Ground state of 23 particles with the inverse-cube repulsion 1/r³ on an oblate spheroid

23 identical classical particles lie on the spheroid ρ² + (z/0.5)² = 1 (ρ is the distance from the z axis). Each of the 253 pairs adds v = 1/r³, with r the straight-line distance. Enclose the lowest energy E₀ over all configurations.

Bounds are rounded outwards (lower ones down, upper ones up). Gaps come from the printed bounds, and shares of the gap are rounded so that they add up.

The tangent in r² at r = 1.45 gives v ≥ 0.82004 − 0.23402r² (rounded outwards). All points lie in a ball of squared radius 1, so Σ_pairs r² ≤ 529, and E₀ ≥ 83. A regular 23-gon at ρ = 1 has the distances 0.272, 0.54, 0.797, 1.039, 1.262, 1.462, 1.634, 1.776, 1.885, 1.958, 1.995. Unrounded, they give v = 49.5, 6.37, 1.98, 0.891, 0.497, 0.320, 0.229, 0.179, 0.149, 0.133, 0.126, so E₀ ≤ 1389.

The best of 600 numerical descents (point group Cs), with its particles grouped by place on the meridian, and with distances and energies from the unrounded positions:
particles | ρ | z | azimuths φ (°) | nearest r | Σv within
1 | 0.009 | 0.5 | 80 | 0.618 | 0
5 | 0.62 | 0.393 | 41 119 192 260 328 | 0.59 to 0.61 | 16.19
11 | 0.98 to 1 | −0.08 to 0.09 | 0 32 64 96 128 160 193 226 260 294 327 | 0.55 to 0.59 | 73.54
5 | 0.62 | −0.393 | 4 80 156 226 294 | 0.59 to 0.61 | 16.20
1 | 0.008 | −0.5 | 80 | 0.616 | 0
Pairs between rows add 20.17 (1 with 2), 8.08 (1 with 3), 3.90 (1 with 4), 1.00 (1 with 5), 77.14 (2 with 3), 21.46 (2 with 4), 3.90 (2 with 5), 77.16 (3 with 4), 8.08 (3 with 5), 20.16 (4 with 5). The total, verified and rounded up, gives E₀ ≤ 347.0.

Let K(x, x′) = Σ_m K_m(s, s′) cos m(φ − φ′), s being the place on the meridian. If each K_m is a positive semidefinite form in a few functions of s, then Σ_ij K, with i = j included, is a sum of squares. Subtracting it and sharing the one-body terms among the pairs gives E₀ ≥ 253 min [v − 2K(x, x′) + W(x) + W(x′)] with W = −K(x, x)/22. With functions adapted to the trial configuration above, a semidefinite program picks K at sampled positions, and the minimum is then bounded rigorously on small cells that cover all positions. Its dual, the relaxed optimum, is a pair distribution that no configuration need have. The table gives its (uncertified) particle count and mean z in zones cut midway between the rows above. Gaps are relative to 23a|v′(a)| = 334, with a = 0.591 the median nearest distance.
functions for m = 0, 1, … | relaxed optimum | lower bound | gap | seconds
4 3 1 1 | 2.48 at 0.5, 0.05 at 0.39, 17.92 at ≈0, 0.05 at −0.38, 2.5 at −0.5 | 218 | 39% | 4.5
6 3 3 2 1 1 | 0.66 at 0.48, 4.01 at 0.44, 13.67 at ≈0, 3.93 at −0.44, 0.73 at −0.48 | 292.3 | 16% | 4.8
8 6 5 4 3 2 1 1 1 | 0.66 at 0.5, 5.32 at 0.4, 11.09 at ≈0, 5.26 at −0.4, 0.67 at −0.5 | 338.6 | 2.5% | 6.0
11 8 7 7 6 5 4 3 3 2 1 1 | 0.94 at 0.5, 5.37 at 0.39, 10.39 at ≈0, 5.37 at −0.39, 0.93 at −0.5 | 344.0 | 0.90% | 10
13 12 10 9 9 8 7 6 5 5 4 3 2 2 1 1 | 0.97 at 0.5, 5.29 at 0.39, 10.49 at ≈0, 5.29 at −0.39, 0.96 at −0.5 | 344.4 | 0.78% | 24

Of the best kernel's gap of 2.6 (with shares from unrounded values), 37% is the trial's Σ_ij K, led by m = 6 (10%), m = 0 (9%), m = 1 (7%) and m = 4 (4%). Passing from sampled positions to whole cells loses 32%, and the rest is pairs above the minimum.

The number n of particles with |z| < 0.5 cos(5π/16) ≈ 0.278 is 11 in the trial and 10.49 in the best kernel's relaxed optimum. Once n is fixed, pairs with two, one or no particles there can have separate minima. For n = 11 a new kernel gives 55 × 1.3817 + 132 × 1.3702 + 66 × 1.3332 ≥ 344.8. One more kernel is made for n = 0 to 10 together and one for n = 12 to 23 together (68 s in all), and each n takes the best bound from any kernel, the earlier ones included:
n | E, at least
0 to 6 | 347.3
7 | 346.7
8 | 346.1
9 | 345.5
10 | 345.0
11 | 344.8
12 | 345.3
13 | 346.1
14 | 346.7
15 to 23 | 347.4
Bounds above 347.0 rule out all but n = 7 to 14 for a ground state. In all, 344.8 ≤ E₀ ≤ 347.0, a gap of 0.66% against the tangent's 79%.